Electrons at fillings 1/5, 2/5 and 2/3 of the lowest Landau level, in an inversion layer

Spin-polarized electrons on the infinite plane are confined to the lowest Landau level, with ν particles per flux quantum. Lengths are in magnetic lengths ℓ, and energies in e²/ℓ. The Coulomb law is averaged over a frozen Fang–Howard profile of density ∝ z² exp(−z/0.8). The pair potential v(r) has the transform v̂(k) = (2π/k)(8 + 7.2k + 1.92k²)/(8(1 + 0.8k)³). We bound ε, the least interaction energy per particle less the uniform mean field, in this projected model.

Bounds are rounded outwards: lower ones and their terms down, and upper ones (the trial states' energies) up. Gaps and percentages come from the printed numbers.

The guiding centres Rⱼ have a structure factor s = ⟨|Σⱼ exp(ik·Rⱼ)|²⟩/N ≥ 0, averaged over angles and without the mean density's peak. Write x = k² and [f] = ∫s f exp(−x/2) dx. A particle has on average aₘ = 2ν − 2(−1)ᵐ + [Lₘ] ≥ 0 partners of relative angular momentum m, with Laguerre's Lₘ(x). The statistics make aₘ = 0 for even m. Pairs of holes can't be negative in number either, so aₘ ≥ 8 − 4/ν for odd m. With U = v̂/(4π), ε = ε₀ + [U]/2, where ε₀ = −½∫U exp(−x/2) dx = −0.31847, rounded down. Since s ≥ 0, any W ≤ U has [W] ≤ [U]. A certificate is a W whose moment the constraints bound from below. Interval arithmetic proves each inequality for all x > 0.

Those are the pair constraints. For three-fermion operators O, ⟨O†O + OO†⟩ ≥ 0 gives matrix conditions on the same unknowns. T2 is for a pair with odd m and a hole with angular momentum j about it, up to some m + j. Its diagonal is aₘ/4 + [ψ] ≥ 1, where ψ = 2(i!/(i + l)!) xˡ Lᵢ⁽ˡ⁾(x)² exp(−x/2), i = min(m, j) and l = |m − j|. T1 is for three particles, up to some total angular momentum, and starts with 3a₁ + a₃ ≥ 16 − 16/(3ν).

ν = 1/5.
W = 0.1762L₀ + 0.0562L₁ + 0.0184L₂ + 0.0056L₃ = 0.2564 − 0.1098x + 0.0352x²/2 − 0.0056x³/6 ≤ U

x | 0.5 | 1 | 1.8 | 4 | 7.6 | 10 | 15
U | 0.3236 | 0.1835 | 0.1104 | 0.0535 | 0.0292 | 0.0225 | 0.0152
W | 0.2058 | 0.1633 | 0.1103 | 0.0391 | 0.0288 | −0.0149 | −0.5806

So [W] = 0.2656 − 0.5128ν + 0.0562a₁ + 0.0056a₃, and ε ≥ −0.31847 + 0.08152 = −0.23695.

ν = 2/5.
W = 0.1444L₀ + 0.0364L₁ + 0.0099L₂ + 0.0027L₃ = 0.1934 − 0.0643x + 0.018x²/2 − 0.0027x³/6 ≤ U

x | 0.5 | 1 | 2 | 2.8 | 4 | 7.2 | 10 | 15
U | 0.3236 | 0.1835 | 0.1005 | 0.0742 | 0.0535 | 0.0308 | 0.0225 | 0.0152
W | 0.1634 | 0.1377 | 0.0972 | 0.0740 | 0.0514 | 0.0290 | 0.0004 | −0.2649

So [W] = 0.08288 + 0.0283a₁ + 0.0027(3a₁ + a₃ − 8/3), and ε ≥ −0.31847 + 0.04144 = −0.27703.

ν = 2/3. Use T2 for m = 1 and j = 2, with ψ = x(2 − x)² exp(−x/2). The optimum with pair constraints alone violates it, with a₁/4 + [ψ] = 0.926.
W = 0.1489L₀ + 0.040875L₁ + 0.0081L₂ + 0.001L₃ + 0.0071ψ = 0.198875 − 0.060075x + 0.0111x²/2 − 0.001x³/6 + 0.0071ψ ≤ U

x | 0.5 | 1 | 2.4 | 4 | 6.2 | 10 | 13.5
U | 0.3236 | 0.1835 | 0.0854 | 0.0535 | 0.0355 | 0.0225 | 0.0168
W | 0.1764 | 0.1485 | 0.0852 | 0.0521 | 0.0350 | 0.0171 | 0.0041

So [W] ≥ 0.05238 + 0.0376(a₁ − 2) + 0.0005(a₃ − 2) + 0.0071(a₁/4 + [ψ] − 1) + 0.0005(3a₁ + a₃ − 8), and ε ≥ −0.31847 + 0.02619 = −0.29228.

Upper bounds come from Hartree–Fock states. Uniform occupation gives νε₀, and each density wave adds its direct energy less its exchange.

State | ν = 1/5 | ν = 2/5 | ν = 2/3
uniform occupation | −0.0636 | −0.1273 | −0.2123
stripes | −0.1933 (period 5.3) | −0.2374 (period 4.4) | −0.2720 (period 4.5)
triangular Wigner crystal | −0.2202 | −0.2509 | −0.2812 (of holes)
triangular crystal of 2-particle bubbles | −0.1742 | −0.2403 | −0.2718 (of holes)

Optimized lower bounds follow, first from the pair constraints up to a given m, and last with one group of them left out.

Constraints | ν = 1/5 | ν = 2/5 | ν = 2/3 | Time
s ≥ 0 alone | −0.3185 | −0.3185 | −0.3185 | –
m ≤ 1 | −0.2527 | −0.2805 | −0.2953 | 0.06 s
m ≤ 3 | −0.2369 | −0.2786 | −0.2927 | 0.05 s
m ≤ 5 | −0.2327 | −0.2777 | −0.2927 | 0.05 s
m ≤ 7 | −0.2319 | −0.2777 | −0.2927 | 0.06 s
m ≤ 11 | −0.2319 | −0.2773 | −0.2925 | 0.1 s
m ≤ 15 | −0.2318 | −0.2773 | −0.2924 | 0.1 s
m ≤ 19 | −0.2317 | −0.2773 | −0.2923 | 0.1 s
pairs and T1 to 15 | −0.2317 | −0.2761 | −0.2923 | 0.2 s
pairs and T2 to 4 | −0.2317 | −0.2773 | −0.2920 | 0.2 s
pairs and T2 to 10 | −0.2314 | −0.2723 | −0.2905 | 0.6 s
pairs and T1 to 15 and T2 to 16 | −0.2306 | −0.2715 | −0.2899 | 1 s
m ≤ 19 without the statistics' zeros | −0.2318 | −0.2785 | −0.2926 | –
m ≤ 19 without aₘ ≥ 0 | −0.2729 | −0.2843 | −0.2923 | –
m ≤ 19 without hole pairs | – | – | −0.2995 | –

With gaps relative to the best trial state's gain over uniform occupation:
At ν = 1/5, −0.2306 ≤ ε ≤ −0.2202 (6.6%); T1 and T2 close 9.6% of the gap that pairs leave.
At ν = 2/5, −0.2715 ≤ ε ≤ −0.2509 (17%); T1 and T2 close 22% of the gap that pairs leave.
At ν = 2/3, −0.2899 ≤ ε ≤ −0.2812 (13%); T1 and T2 close 22% of the gap that pairs leave.

The first amplitudes at the relaxations' optima are uncertified, and 0 means under 0.0005.

m | 1 | 3 | 5 | 7
pseudopotential Vₘ | 0.354 | 0.248 | 0.203 | 0.176
ν = 1/5: aₘ with pair constraints | 0 | 0 | 0 | 0.83
with T1 and T2 | 0 | 0 | 0.36 | 1.09
in the best trial state | 0.01 | 0.17 | 0.71 | 1.38
ν = 2/5: aₘ with pair constraints | 0 | 2.04 | 4.30 | 0.17
with T1 and T2 | 0.07 | 2.92 | 1.84 | 0.82
in the best trial state | 0.58 | 2.01 | 2.12 | 1.28
ν = 2/3: aₘ with pair constraints | 2.00 | 2.19 | 4.47 | 2.45
with T1 and T2 | 2.00 | 2.77 | 3.10 | 2.53
in the best trial state | 2.14 | 2.70 | 3.04 | 2.76